Two qubits with XY exchange, and two modes with transverse coupling

With Pauli matrices X, Y, Z and untruncated oscillators a and b, in units of a's quantum,
H = 1.5Z₁ + 3Z₂ − 0.5(X₁X₂ + Y₁Y₂) + a†a + 2b†b + 0.5(X₁ − X₂)(a + a†) + 0.5X₂(b + b†).
Bound the ground energy E from below, by sums of squares and by constraints on the ground state's moments.

Bounds are rounded outwards (lower ones down, upper ones up). Gaps and percentages come from the printed numbers, unless stated otherwise.

H is real and commutes with Z₁Z₂(−1)^(a†a + b†b). A Ritz state with up to 8 quanta gives E ≤ −4.62575930, which is S ≈ 0.126 below the uncoupled level at −4.500. Dropping the squares A†A with A = 0.5(X₁ − X₂) + a and 2A†A with A = 0.25X₂ + b leaves −0.625 + 1.5Z₁ + 3Z₂ − 0.5Y₁Y₂, so E ≥ −5.1527, a gap of 4.2 S.

Any other squares A†A may be dropped too, if what remains acts on the qubits alone. Letting A combine a, a†, b, b† and qubit operators of the same symmetry gives −4.6278, closing 99.6% of that gap. No single further pair of terms, a Pauli operator times a lowering and a raising operator, gains much.

Pruned and rounded, such a certificate is H = R + Σ Qᵢⱼvᵢ†vⱼ, with Q positive semidefinite and given by its lower triangle:
v = (X₁, iY₁, X₂, iY₂, a, a†, b, b†),
Q = [0.788; −0.75, 0.729; −0.25, 0.249, 1.538; 0.246, −0.25, −1.5, 1.476; 0.309, −0.195, −0.279, 0.225, 0.922; 0.191, −0.195, −0.221, 0.225, 0, 0.078; 0.012, 0.015, 0.315, −0.184, 0.026, 0.009, 1.975; −0.012, 0.015, 0.185, −0.184, −0.009, −0.026, 0, 0.025].
Expanding reproduces H's terms with oscillators, for example:
X₁a: 0.309 + 0.191 = 0.5
X₂a: −0.279 − 0.221 = −0.5
X₂b: 0.315 + 0.185 = 0.5
a†a: 0.922 + 0.078 = 1
b†b: 1.975 + 0.025 = 2
iY₁a: 0.195 − 0.195 = 0
iY₂a: −0.225 + 0.225 = 0
X₁b: 0.012 − 0.012 = 0
iY₁b: −0.015 + 0.015 = 0
iY₂b: 0.184 − 0.184 = 0
What remains is R = −4.634, so E ≥ −4.634. This short version closes 98% of the first gap.

Allowing every A that is linear in the oscillators is the same as minimizing ⟨H⟩ over moments of degree 2 with all ⟨A†A⟩ ≥ 0, and gives −4.625773. An eigenstate also has ⟨[H, O]⟩ = 0, which that optimum violates. Of the most violated cases, these four gain most, with shares from unrounded bounds:
[H, X₁X₂b²] = −X₁b − 4X₁X₂b² + 6iX₁Y₂b² + 3iY₁X₂b² has the mean −0.0025. Imposed alone, it closes 1.8% of what is left.
[H, X₁X₂ab] = −0.5(X₁a − X₁b + X₂b) − 3X₁X₂ab + 6iX₁Y₂ab + 3iY₁X₂ab has the mean −0.0013. Imposed alone, it closes 1.1% of what is left.
[H, X₁X₂a²] = X₁a − X₂a − 2X₁X₂a² + 6iX₁Y₂a² + 3iY₁X₂a² has the mean −0.0011. Imposed alone, it closes under 1% of what is left.
[H, X₂b] = −0.5 − 2X₂b + 6iY₂b + iY₁Z₂b has the mean 2.4e-4. Imposed alone, it closes under 1% of what is left.
A ground state has ⟨O†[H, O]⟩ ≥ 0 as well, since O cannot lower its energy. The cases that limit the fourth moments are
O = a²: ⟨X₁a†²a − X₂a†²a + 2a†²a²⟩ ≤ 0.
O = ab: ⟨0.5(X₂a†b†a + X₁a†b†b − X₂a†b†b) + 3a†b†ab⟩ ≤ 0.
O = b²: ⟨X₂b†²b + 4b†²b²⟩ ≤ 0.

In the table O runs over the products whose commutator fits the degree, and ⟨Oᵢ†[H, Oⱼ]⟩ is a positive matrix.
constraints | moments | lower bound | gap/S | time
degree 2: squares | 65 | −4.625773 | 1.1e-4 | 20 ms
and [H, O] | 65 | −4.6257642 | 3.9e-5 | 20 ms
and O†[H, O] | 65 | −4.6257641 | 3.8e-5 | 40 ms
degree 4: squares alone | 291 | −4.625773 | 1.1e-4 | 0.1 s
and O†[H, O] for O = a², ab, b² | 291 | −4.62575946 | 1.3e-6 | 0.2 s
and [H, O] | 291 | −4.62575938 | 6.3e-7 | 0.3 s
and O†[H, O] | 291 | −4.62575932* | 1.6e-7 | 0.7 s
*Proved, but the solver was too inaccurate to tell whether these constraints give more.
Squares of degree 4 alone gain nothing, as their quartic terms cannot cancel. The solver's residuals are bounded with the ground state's ‖aᵏψ‖ ≤ 1 and ‖bᵏψ‖ ≤ 0.25ᵏ, which follow from taking those powers for O. Maximizing ⟨H⟩ under the last row's constraints gives E ≤ −4.6257592 with no trial state.

With ⟨H⟩ held below the Ritz bound, the sixth row encloses these moments of the equal mixture of ground states:
moment | first row's optimum (uncertified) | proved
⟨Z₁⟩ | −0.970 | [−0.9698, −0.9697]
⟨Z₂⟩ | −0.983 | [−0.9830, −0.9829]
⟨X₁X₂⟩ | −0.035 | [−0.0353, −0.0352]
⟨Y₁Y₂⟩ | 0.007 | [0.0068, 0.0069]
⟨X₁a⟩ | −0.135 | [−0.1350, −0.1349]
⟨X₂a⟩ | 0.074 | [0.0742, 0.0743]
⟨X₂b⟩ | −0.067 | [−0.0675, −0.0674]
⟨a²⟩ | 0.105 | [0.1046, 0.1047]
⟨a†a⟩ | 0.030 | [0.0300, 0.0301]